Low levels of a linear potential with an exponential centre, bounded by tangent power laws

In the continuum in three dimensions, H = −∇² + V(r) (ħ = 1, mass ½), with V(r) = r − 2e^(−3r). A level (n,ℓ) has n radial nodes and angular momentum ℓ. Bound (0,0), (0,1), (0,2), (0,3), (2,0), (1,2), (0,4), (1,3) and (3,0), with errors relative to each level's kinetic energy.

Bounds are rounded outwards (lower ones down, upper ones up). Errors and gaps come from the printed numbers.

Here V′ = 1 + 6e^(−3r) is positive, and V″ = −18e^(−3r). If V is a convex function of h(r), each tangent c + a h lies below V and bounds every level from below, by min–max. Concavity gives upper bounds. Any contact radius t is valid. The tables round the best t, and give the tangent's a and c, the level in the potential a h, and the bound that results. Errors are measured from the middle of the node count's intervals, in the last table.

For h = −1/r, rV″ + 2V′ = 2 − 6(3r − 2)e^(−3r) is positive, so V is convex in h. Then a = t² + 6t²e^(−3t) and c = 2t + (6t − 2)e^(−3t). The Coulomb levels give E ≥ c − 0.25a²/N², with N = n + ℓ + 1. This is best where t³V′ = t³ + 6t³e^(−3t) equals 2N².
level | N | t | a | c | level of a h | lower | error
(0,0) | 1 | 1.2 | 1.6761 | 2.5421 | −0.7023 | 1.839 | 49%
(0,1) | 2 | 1.99 | 4.0208 | 4.005 | −1.010 | 2.99 | 31%
(0,2) | 3 | 2.6 | 6.77662 | 5.20557 | −1.27563 | 3.92 | 23%
(0,3) | 4 | 3.2 | 10.244 | 6.401 | −1.640 | 4.76 | 17%
(2,0) | 3 | 2.6 | 6.77662 | 5.20557 | −1.27563 | 3.92 | 84%
(1,2) | 4 | 3.2 | 10.244 | 6.401 | −1.640 | 4.76 | 46%
(0,4) | 5 | 3.7 | 13.69124 | 7.400 | −1.875 | 5.52 | 14%
(1,3) | 5 | 3.7 | 13.69124 | 7.400 | −1.875 | 5.52 | 38%
(3,0) | 4 | 3.2 | 10.244 | 6.401 | −1.640 | 4.76 | 87%

For h = r², rV″ − V′ = (−6 − 18r)e^(−3r) − 1 is negative, so V is concave in h. Then a = 0.5/t + 3e^(−3t)/t and c = 0.5t + (−2 − 3t)e^(−3t). The oscillator gives E ≤ c + M√a, with M = 4n + 2ℓ + 3. This is best where t³V′ = t³ + 6t³e^(−3t) equals 0.5M².
level | M | t | a | c | level of a h | upper | error
(0,0) | 3 | 1.63 | 0.32059 | 0.7632 | 1.6986 | 2.462 | 25%
(0,1) | 5 | 2.3 | 0.2187 | 1.141 | 2.338 | 3.48 | 12%
(0,2) | 7 | 2.9 | 0.1726 | 1.448 | 2.908 | 4.36 | 8.2%
(0,3) | 9 | 3.4 | 0.1471 | 1.700 | 3.452 | 5.16 | 6.5%
(2,0) | 11 | 3.9 | 0.1282 | 1.950 | 3.939 | 5.89 | 22%
(1,2) | 11 | 3.9 | 0.1282 | 1.950 | 3.939 | 5.89 | 14%
(0,4) | 11 | 3.9 | 0.12821 | 1.9499 | 3.9387 | 5.889 | 4.9%
(1,3) | 13 | 4.4 | 0.1136 | 2.200 | 4.382 | 6.59 | 12%
(3,0) | 15 | 4.8 | 0.10417 | 2.400 | 4.841 | 7.25 | 22%

For h = ln r, rV″ + V′ = 1 + (6 − 18r)e^(−3r) is positive, so V is convex in h. Then a = t + 6t e^(−3t) and c = t − t ln(t) − 6t ln(t)e^(−3t) − 2e^(−3t). By scaling, E ≥ c + a[ε − ½ ln a], where ε is a node-count bound for −∇² + ln r.
level | ε | t | a | c | level of a h | lower | error
(0,0) | 1.0443 | 1.4 | 1.5260 | 0.8566 | 1.2711 | 2.127 | 15%
(0,1) | 1.6411 | 2.1 | 2.123 | 0.521 | 2.685 | 3.20 | 13%
(0,2) | 2.0133 | 2.7 | 2.705 | 0.013 | 4.100 | 4.11 | 9.5%
(0,3) | 2.2841 | 3.3 | 3.301 | −0.641 | 5.569 | 4.92 | 7.7%
(2,0) | 2.2896 | 3.3 | 3.301 | −0.641 | 5.587 | 4.94 | 29%
(1,2) | 2.3874 | 3.5 | 3.5006 | −0.885 | 6.164 | 5.27 | 19%
(0,4) | 2.4971 | 3.8 | 3.80026 | −1.2734 | 6.9528 | 5.67 | 6.4%
(1,3) | 2.5797 | 4 | 4.000 | −1.545 | 7.546 | 6.00 | 16%
(3,0) | 2.5957 | 4 | 4.000 | −1.545 | 7.610 | 6.06 | 30%

For h = r, V″ = −18e^(−3r) is negative, so V is concave in h. Then a = 1 + 6e^(−3t) and c = (−2 − 6t)e^(−3t). By scaling, E ≤ c + ε a^(2/3), where ε is a node-count bound for −∇² + r.
level | ε | t | a | c | level of a h | upper | error
(0,0) | 2.3382 | 1.53 | 1.0609 | −0.1135 | 2.4322 | 2.319 | 8.2%
(0,1) | 3.3613 | 2.2 | 1.00816 | −0.0207 | 3.3796 | 3.359 | 1.3%
(0,2) | 4.2482 | 2.8 | 1.00135 | −0.00423 | 4.25202 | 4.2478 | 0.25%
(0,3) | 5.051 | 3.4 | 1.000223 | −0.00083 | 5.05175 | 5.0510 | 0.065%
(2,0) | 5.5206 | 3.7 | 1.00009 | −0.0004 | 5.5209 | 5.521 | 2.5%
(1,2) | 5.6298 | 3.8 | 1.000067 | −0.00028 | 5.63005 | 5.6298 | 0.29%
(0,4) | 5.7945 | 3.9 | 1.0000498 | −0.000211 | 5.794692 | 5.79449 | 0.019%
(1,3) | 6.3322 | 4.2 | 1.0000202 | −0.00009 | 6.33229 | 6.3322 | 0.084%
(3,0) | 6.7868 | 4.5 | 1.0000 | −0.00004 | 6.7868 | 6.787 | 1.7%

A validated node count gives the true levels. They are shown with the gap between the best bounds above, the uncertified kinetic energy and mean radius, and the local power 1 + rV″/V′ there:
level | E between | envelope gap | ⟨T⟩ | ⟨r⟩ | power
(0,0) | 2.2498 and 2.2499 | 23% | 0.847 | 1.50 | 0.72
(0,1) | 3.3443 and 3.3444 | 14% | 1.14 | 2.22 | 0.95
(0,2) | 4.24425 and 4.24426 | 9.7% | 1.42 | 2.83 | 0.99
(0,3) | 5.04989 and 5.04990 | 7.8% | 1.69 | 3.37 | 1.00
(2,0) | 5.4747 and 5.4748 | 31% | 1.86 | 3.66 | 1.00
(1,2) | 5.62436 and 5.62437 | 19% | 1.88 | 3.75 | 1.00
(0,4) | 5.794130 and 5.794131 | 6.5% | 1.93 | 3.86 | 1.00
(1,3) | 6.33042 and 6.33043 | 16% | 2.11 | 4.22 | 1.00
(3,0) | 6.7479 and 6.7480 | 32% | 2.28 | 4.51 | 1.00

Of the eight steps between these levels in order of energy, the envelopes prove (0,0) < (0,1), (0,1) < (0,2), (0,2) < (0,3), (1,2) < (0,4) and (0,4) < (1,3). Convexity in −1/r itself (Baumgartner–Grosse–Martin) puts (1,2) above (0,3) and (1,3) above (0,4), in fact by 0.57 and 0.54. Concavity in r² puts (2,0) below (1,2) and (1,2) below (0,4), in fact by 0.15 and 0.17.